Boundary terms in a cluster bound for the extended Hubbard model on the triangular bilayer at n = 1

Spin-½ electrons move on an infinite two-dimensional lattice with sites A and B in each cell. Each cell's bonds, with the far end's cell offset in brackets, are of two types:
  α: A–A(1,0), B–B(1,0), A–A(0,1), B–B(0,1), A–A(1,1), B–B(1,1), with t = 1
  β (between the layers): A–B, with t = 2
Each site has seven bonds.

  H = Σ_bonds [−t T_ij + V q_i q_j] + Σ_sites (U/2) q_i²,

with T_ij = Σ_σ (c†_iσ c_jσ + h.c.) and q_i = n_i − 1. Here V = 0.5 and U = 1. There is n = 1 electron per site, and e is the ground-state energy per site.

Take the cluster A00 B00 A01 A10 A11 B11, with sites numbered 1 to 6 in that order. Sites are named by position, so B10 is site B of cell (1,0). Which equalities between the means of equivalent operators raise its lower bound on e most, starting from equal weights?

Bounds are rounded outwards (lower ones down, upper ones up). Gaps and percentages come from the printed numbers.

Averaging a ground state over the lattice's symmetries keeps its energy and gives equivalent terms equal means. All sites are equivalent. So if a cluster operator h has the same total coefficient, for each type of term, as one cell of H − μ Σ q_i, then 2e = ⟨h⟩, which is at least the lowest level λ of h over all sectors of particle number and Sᶻ. Each bound has its own best μ, and a cluster's means refer to a mixture of the lowest states of h with the right density. The cluster has the bonds α 13 14 15 26 35 45, β 12 56. Equal weights give
  h = −(T_12 + T_13 + T_14 + T_15 + T_26 + T_35 + T_45 + T_56) + (1/6)(q_1² + q_2² + q_3² + q_4² + q_5² + q_6²) + 0.5(q_1 q_3 + q_1 q_4 + q_1 q_5 + q_2 q_6 + q_3 q_5 + q_4 q_5) + 0.25(q_1 q_2 + q_5 q_6) − μ[(1/3)(q_1 + q_2 + q_3 + q_4 + q_5 + q_6)],
and e ≥ −3.8495 at μ ≈ 0.00. The largest sector has 400 states. Some of the means that should agree are (uncertified)
  q_1² 0.607, q_2² 0.525, q_3² 0.613;
  T_13 0.950, T_15 1.102, T_26 1.900;
  q_1 q_3 −0.337, q_1 q_5 0.046, q_2 q_6 −0.476;
  q_1 −0.447, q_2 −0.047, q_3 0.494.

Upper bounds come from trial states. Uncorrelated sites, filled at random so as to minimize just the on-site terms, have energy 0. A Hartree–Fock state with no appreciable local spins and about equal densities on all sites gives e ≤ −2.3564. Separate strips holding 5/7 of the bonds, in matrix-product states of bond dimension 50, give e ≤ −2.0767. A gap is the distance from a lower bound to −2.3564, relative to the energy 2.3564 gained over the uncorrelated sites.

If operators F and G are equivalent in the lattice, a multiple of F − G may be added to h, and the best one forces ⟨F⟩ = ⟨G⟩. Below, operators are averaged over the permutations generated by (3 4) and (1 5)(2 6). We write Y_ij = Σ_σ (c†_iσ c_jσ + h.c.)(n_i,−σ − n_j,−σ)² and R_kij = c†_k↑ c†_k↓ (c_i↓ c_j↑ + c_j↓ c_i↑) + h.c. For the five types of operator whose means disagree most, among simple ones on up to three orbitals, imposing just the most violated relation gives
  Y_26 − Y_15, with mean 1.190: e ≥ −3.6402;
  q_3 T_15 − q_1 T_35, with mean 1.006: e ≥ −3.7352;
  T_26 − T_13, with mean 0.950: e ≥ −3.6344;
  q_3 − q_1, with mean 0.941: e ≥ −3.7644;
  q_3 T_26 − q_2 T_35, with mean 0.914: e ≥ −3.7680.
Each step below makes such trials and keeps the best, reoptimizing all coefficients. An arrow is a translation, and ~ another symmetry.
step | F | G | their sites | ⟨F⟩, ⟨G⟩ before | both after | lower bound | its rise as a share of the starting gap
1 | T_26 | T_13 | B00 B11 ~ A00 A01 | 1.900, 0.950 | 0.901 | −3.6344 | 14%
2 | T_26 | T_15 | B00 B11 ~ A00 A11 | 0.901, 0.179 | 0.898 | −3.5782 | 3.8%
3 | q_2 T_15 | q_1 T_26 | B00 A00 A11 ~ A00 B00 B11 | 0.126, −0.301 | 0.001 | −3.5210 | 3.8%
4 | q_1 q_5 | q_2 q_6 | A00 A11 ~ B00 B11 | −0.042, −0.456 | −0.063 | −3.4870 | 2.3%
5 | q_3 T_16 | q_2 T_36 | A01 A00 B11 ~ B00 A01 B11 | 0.301, 0.016 | 0.070 | −3.4588 | 1.9%
6 | q_3 T_12 | q_1 T_56 | A01 A00 B00 ~ A00 A11 B11 | 0.153, −0.131 | −0.010 | −3.4351 | 1.6%
7 | q_2 q_3² | q_3 q_2² | B00 A01 ~ A01 B00 | 0.054, −0.051 | 0.018 | −3.4269 | 0.5%
8 | T_16 | T_23 | A00 B11 ~ B00 A01 | −0.201, −0.351 | −0.259 | −3.4193 | 0.5%
9 | q_2 | q_1 | B00 ~ A00 | 0.055, −0.048 | −0.012 | −3.4106 | 0.6%
10 | q_1² | q_2² | A00 ~ B00 | 0.501, 0.376 | 0.494 | −3.3999 | 0.7%
11 | Y_13 | Y_26 | A00 A01 ~ B00 B11 | 0.506, 0.393 | 0.484 | −3.3968 | 0.2%
12 | R_125 | R_123 | A00 B00 A11 ~ A00 B00 A01 | 0.244, 0.188 | 0.194 | −3.3930 | 0.3%
13 | q_3 T_15 | q_1 T_35 | A01 A00 A11 ~ A00 A01 A11 | −0.091, −0.189 | −0.162 | −3.3890 | 0.3%
14 | q_2² | q_3² | B00 ~ A01 | 0.494, 0.412 | 0.491 | −3.3850 | 0.3%
15 | q_1 T_25 | q_1 T_23 | A00 B00 A11 ~ A00 B00 A01 | −0.146, −0.184 | −0.170 | −3.3828 | 0.1%

At step 3 the largest mismatch, 0.459 between q_3 T_15 and q_1 T_35, would have gained 0.0221, against 0.0572 for the one kept. Steps 3, 5, 6, 7, 8, 11, 12, 13 and 15 bring in operators that h did not contain. Rounded to three decimals, the final certificate, at μ = 0.058, adds to h
  −0.194(T_26 − T_13) + 0.623(T_26 − T_15) + 0.181(q_2 T_15 − q_1 T_26) + 0.599(q_1 q_5 − q_2 q_6) + 0.326(q_3 T_16 − q_2 T_36) − 0.079(q_3 T_12 − q_1 T_56) + 0.033(q_2 q_3² − q_3 q_2²) + 0.303(T_16 − T_23) + 0.784(q_2 − q_1) + 0.478(q_1² − q_2²) + 0.063(Y_13 − Y_26) + 0.338(R_125 − R_123) + 0.195(q_3 T_15 − q_1 T_35) + 0.143(q_2² − q_3²) + 0.227(q_1 T_25 − q_1 T_23).
With 0, 1, 2, … electrons the lowest levels are about 4.62, −1.41, −6.59, −6.766, −6.764, −6.766, −6.766, −6.765, −6.765, −5.25, −3.39, 0.11, 4.38. The proved minimum gives e ≥ −6.7662/2 = −3.3831. A separate certificate, not shown, has less rounded coefficients, and its own minimum over all particle numbers gives −3.3828.

Optimizing the weights of H's terms imposes 8 relations and gives −3.4337. Whole families, with S_i the spin at i, P_ij = c†_i↑ c†_i↓ c_j↓ c_j↑ + h.c., X_ij = Σ_σ (c†_iσ c_jσ + h.c.)(n_i,−σ − ½) and S_ij = ½ c†_i σ c_j + h.c. (σ being the Pauli matrices), add to that:
family | more relations | lower bound | share of that gap closed
+ q_k T_ij | 10 | −3.3845 | 4.6%
+ R_kij | 10 | −3.4110 | 2.1%
+ S_k·S_ij | 10 | −3.4123 | 2.0%
+ q_k² T_ij | 10 | −3.4139 | 1.8%
+ q_k S_i·S_j | 10 | −3.4183 | 1.4%
+ T_ij | 1 | −3.4184 | 1.4%
+ X_ij | 7 | −3.4238 | 0.9%
+ Y_ij | 3 | −3.4242 | 0.9%
+ q_i q_j² | 7 | −3.4246 | 0.8%
+ q_k q_i q_j | 3 | −3.4247 | 0.8%
+ q_k² S_i·S_j | 10 | −3.4249 | 0.8%
+ S_i·S_j | 3 | −3.4278 | 0.5%
+ P_ij | 3 | −3.4283 | 0.5%
+ q_i q_j | 1 | −3.4295 | 0.4%
+ q_i² q_j² | 3 | −3.4328 | 0.1%
+ the families on up to two orbitals together | 28 | −3.4037 | 2.8%
+ the families on up to three orbitals together | 91 | −3.3677 | 6.1%
The first eight families' largest mismatches at the optimized weights are q_3 T_26 0.206 against q_2 T_35 −0.008; R_136 −0.034 against R_236 −0.139; S_2·S_35 −0.002 against S_3·S_26 −0.083; q_3² T_16 −0.094 against q_1² T_36 −0.208; q_2 S_5·S_6 0.033 against q_1 S_5·S_6 0.002; T_16 −0.183 against T_23 −0.398; X_26 0.155 against X_13 0.004; Y_16 −0.103 against Y_23 −0.198.
The last row took 4 s from a warm start, and the 15 chosen relations reach 97% of its gain over their starting point.

The gap 1.0113 of the best bound splits among the terms of H by the difference of their uncertified means:
term | coefficient per site | mean in the bound | in the best trial state | part of the gap
q_i² | 0.5 | 0.4913 | 0.5000 | 0.004
T_ij on α bonds | −3 | 0.8430 | 0.4794 | 1.091
q_i q_j on α bonds | 1.5 | −0.1117 | −0.0287 | 0.125
T_ij on β bonds | −1 | 0.8867 | 1.0883 | −0.202
q_i q_j on β bonds | 0.25 | −0.1199 | −0.1481 | −0.007

Result: −3.3677 ≤ e ≤ −2.3564, a gap of 43%. The lower bound comes from adding the families on up to three orbitals together, by a separate certificate that is not shown.